Envelope bounds from Coulomb and oscillator tangents

A particle in three dimensions has H = −∇² + V with V = −8/√r (ħ²/2m = 1). E(n, ℓ) is the level with n radial nodes and angular momentum ℓ. Enclose E(0, 1), E(0, 4) and E(2, 1).

Bounds are rounded outwards (lower ones down, upper ones up). Percentage gaps come from the rounded numbers as printed.

Here V′ = 4/r^(3/2), and
  (r²V′)′ = 2/√r ≥ 0
  (V′/r)′ = −10/r^(7/2) ≤ 0
So V is convex in −1/r and concave in r². It lies above each tangent A − Z/r, with levels A − Z²/(2n + 2ℓ + 2)², and below each tangent B + ω²r², with levels B + ω(4n + 2ℓ + 3).

E(0, 1). The best Coulomb contact solves r³V′ = 8, near r = 1.59. At r = 25/16, Z = r²V′ = 5 and A = V + rV′ = −16/5, so E ≥ −16/5 − (5/4)² = −381/80 > −4.763. For the oscillator r³V′ = 25/2 near 2.14. At r = 9/4, ω² = V′/(2r) = 64/243 and B = V − rV′/2 = −20/3, so E ≤ −20/3 + 5√(64/243) = 40√3/27 − 20/3 < −4.100.

E(0, 4). The best Coulomb contact solves r³V′ = 50, near r = 5.39. At r = 49/9, Z = r²V′ = 28/3 and A = V + rV′ = −12/7, so E ≥ −12/7 − (14/15)² = −4072/1575 > −2.586. For the oscillator r³V′ = 121/2 near 6.12. At r = 25/4, ω² = V′/(2r) = 64/3125 and B = V − rV′/2 = −4, so E ≤ −4 + 11√(64/3125) = 88√5/125 − 4 < −2.425.

E(2, 1). The best Coulomb contact solves r³V′ = 32, near r = 4.00. At r = 4, Z = r²V′ = 8 and A = V + rV′ = −2, so E ≥ −2 − 1² = −3. For the oscillator r³V′ = 169/2 near 7.64. At r = 9, ω² = V′/(2r) = 2/243 and B = V − rV′/2 = −10/3, so E ≤ −10/3 + 13√(2/243) = 13√6/27 − 10/3 < −2.153.

The bounds, and their gap as a share of the state's kinetic energy, are
level | lower | upper | numerical (uncertified) | kinetic energy (uncertified) | gap
E(0, 1) | −4.763 | −4.100 | −4.5858 | 1.53 | 43%
E(0, 4) | −2.586 | −2.425 | −2.5467 | 0.849 | 19%
E(2, 1) | −3.000 | −2.153 | −2.7107 | 0.904 | 94%